Freezing one spin at a time: a lower bound for an acyclic C₁₃H₁₅ anion in the Hubbard model

The neutral parent is C₁₃H₁₅, with the SMILES [CH2]C(C=CC(=C)C=CC=C)=CC=C. Its 13 carbons, numbered in that order, have one π orbital each, and the 12 bonds are 1–2–3–4–5–6, 7–8–9–10, 11–12–13, 2–11 and 5–7. The Hamiltonian is H = −t Σ hᵢⱼ + U Σ nᵢ↑nᵢ↓, where hᵢⱼ = Σσ (c†ᵢσ cⱼσ + h.c.) hops along a bond. Here t = 1 and U = 1, so energies are in units of t.

We bound E₀, the lowest energy of this finite lattice model with 14 π electrons, from below using only 13×13 matrices.

Bounds are rounded outwards (lower ones down, upper ones up), unless marked “about”. Gaps and percentages come from the printed numbers.

The Hückel levels are ±2.0904, ±1.8595, ±1.4739, ±1.1929, ±0.6531, ±0.3880 and 0, so 14 free electrons close a shell below a gap of 0.3880. Minimizing the one-body part and the interaction separately gives about −14.32. From above, the best determinant found gives −11.491 and a matrix-product state of bond dimension 200 gives E₀ ≤ −11.761, a correlation energy of 0.270.

Every multiplet has a state with seven electrons of each spin. Write H = H↑ + H↓, where H↑ has the up spins' one-body terms and half of the interaction. The down electrons don't move in H↑ (a Falicov–Kimball model), so its minimum is found by freezing them on seven atoms, raising those by 0.5, and filling the lowest seven levels. H↓ has the same minimum. There are 1,716 patterns, and all were bounded in interval arithmetic in 0.2 s. These are the lowest eight and the highest two. A bond is cut if just one of its ends holds a frozen electron.

frozen on | equivalent patterns | bonds cut | moving electrons there | energy ≥
{2, 4, 5, 6, 7, 9, 12} | 1 | 9 | 2.84 | −6.0797
{2, 4, 6, 7, 8, 9, 12} | 1 | 10 | 2.88 | −6.0672
{2, 3, 4, 6, 7, 9, 12} | 1 | 10 | 2.89 | −6.0662
{2, 3, 4, 5, 8, 10, 12} | 1 | 9 | 2.89 | −6.0656
{2, 4, 5, 6, 8, 10, 12} | 1 | 10 | 2.91 | −6.0578
{2, 4, 6, 7, 9, 10, 12} | 1 | 11 | 2.92 | −6.0563
{2, 3, 5, 8, 9, 10, 12} | 1 | 9 | 2.93 | −6.0537
{2, 4, 5, 8, 9, 10, 12} | 1 | 9 | 2.94 | −6.0515
{1, 2, 9, 10, 11, 12, 13} | 1 | 2 | 3.85 | −5.6936
{1, 2, 7, 8, 11, 12, 13} | 1 | 3 | 3.85 | −5.6928

With {2, 4, 5, 6, 7, 9, 12} frozen, the filled levels are −1.792, −1.554, −1.195, −0.923, −0.448, −0.168 and 0, and the next is 0.723. Before rounding, the filled levels add up to the table's first energy, so E₀ ≥ 2×(−6.0797) = −12.1594. That closes 84% of the distance from −14.32 to the upper bound and leaves 148% of the correlation energy.

Nothing yet makes the frozen and the moving electrons share one density, as the two spins do at Sᶻ = 0 in any multiplet. Adding Σ wᵢ(nᵢ↑ − nᵢ↓) to H↑ and subtracting it from H↓ leaves H unchanged, and keeps the halves mirror images. A moving electron now pays wᵢ and a frozen one −wᵢ. The table gives densities per spin and atom for the pattern above, each rounded on its own, and tuned values of w, with w₁ = 0.

atom | frozen | moving | trial state | w
1 | 0 | 0.76 | 0.64 | 0
2 | 1 | 0.41 | 0.53 | −0.09
3 | 0 | 0.63 | 0.50 | −0.08
4 | 1 | 0.38 | 0.51 | −0.08
5 | 1 | 0.51 | 0.50 | −0.08
6 | 1 | 0.35 | 0.51 | −0.05
7 | 1 | 0.37 | 0.50 | −0.08
8 | 0 | 0.63 | 0.50 | −0.07
9 | 1 | 0.40 | 0.50 | −0.09
10 | 0 | 0.67 | 0.50 | −0.08
11 | 0 | 0.72 | 0.65 | −0.02
12 | 1 | 0.40 | 0.53 | −0.09
13 | 0 | 0.74 | 0.64 | −0.01

lowest patterns now | bonds cut | filled levels' sum ≥ | Σw over the pattern | energy ≥
{1, 3, 5, 8, 10, 11, 13} | 12 | −6.2872 | −0.34 | −5.9472
{1, 3, 5, 8, 10, 11, 12} | 11 | −6.3669 | −0.42 | −5.9469
{1, 3, 5, 6, 8, 10, 13} | 9 | −6.3168 | −0.37 | −5.9468
{1, 3, 5, 6, 8, 10, 12} | 10 | −6.3962 | −0.45 | −5.9462
{1, 3, 5, 8, 10, 12, 13} | 10 | −6.3548 | −0.41 | −5.9448
{1, 2, 3, 5, 8, 10, 12} | 10 | −6.4335 | −0.49 | −5.9435

So E₀ ≥ 2×(−5.9472) = −11.8944, and the gap shrinks by 67%, to 49% of the correlation energy. For other U and electron numbers N the same steps give:

U | N | a lowest pattern at w = 0 | bonds cut | E₀ ≥ | with tuned w | E₀ ≤ (determinant)
−4 | 14 | {1, 3, 5, 8, 10, 11, 13} | 12 | −36.067 | −35.804 | −33.596
0.5 | 14 | {2, 4, 5, 6, 7, 9, 12} | 9 | −13.655 | −13.512 | −13.401
2 | 14 | {2, 4, 5, 6, 7, 9, 12} | 9 | −9.573 | −9.149 | −7.817
4 | 14 | {2, 4, 5, 6, 7, 9, 12} | 9 | −5.447 | −4.866 | −2.426
8 | 14 | {2, 4, 5, 6, 7, 9, 12} | 9 | 0.770 | 1.385 | 4.019
16 | 14 | {2, 4, 5, 6, 7, 9, 12} | 9 | 10.461 | 10.907 | 13.154
1 | 12 | {1, 3, 8, 10, 11, 13} | 9 | −13.160 | −12.895 | −12.491
1 | 16 | {2, 3, 4, 5, 7, 8, 9, 12} | 6 | −10.304 | −9.853 | −9.524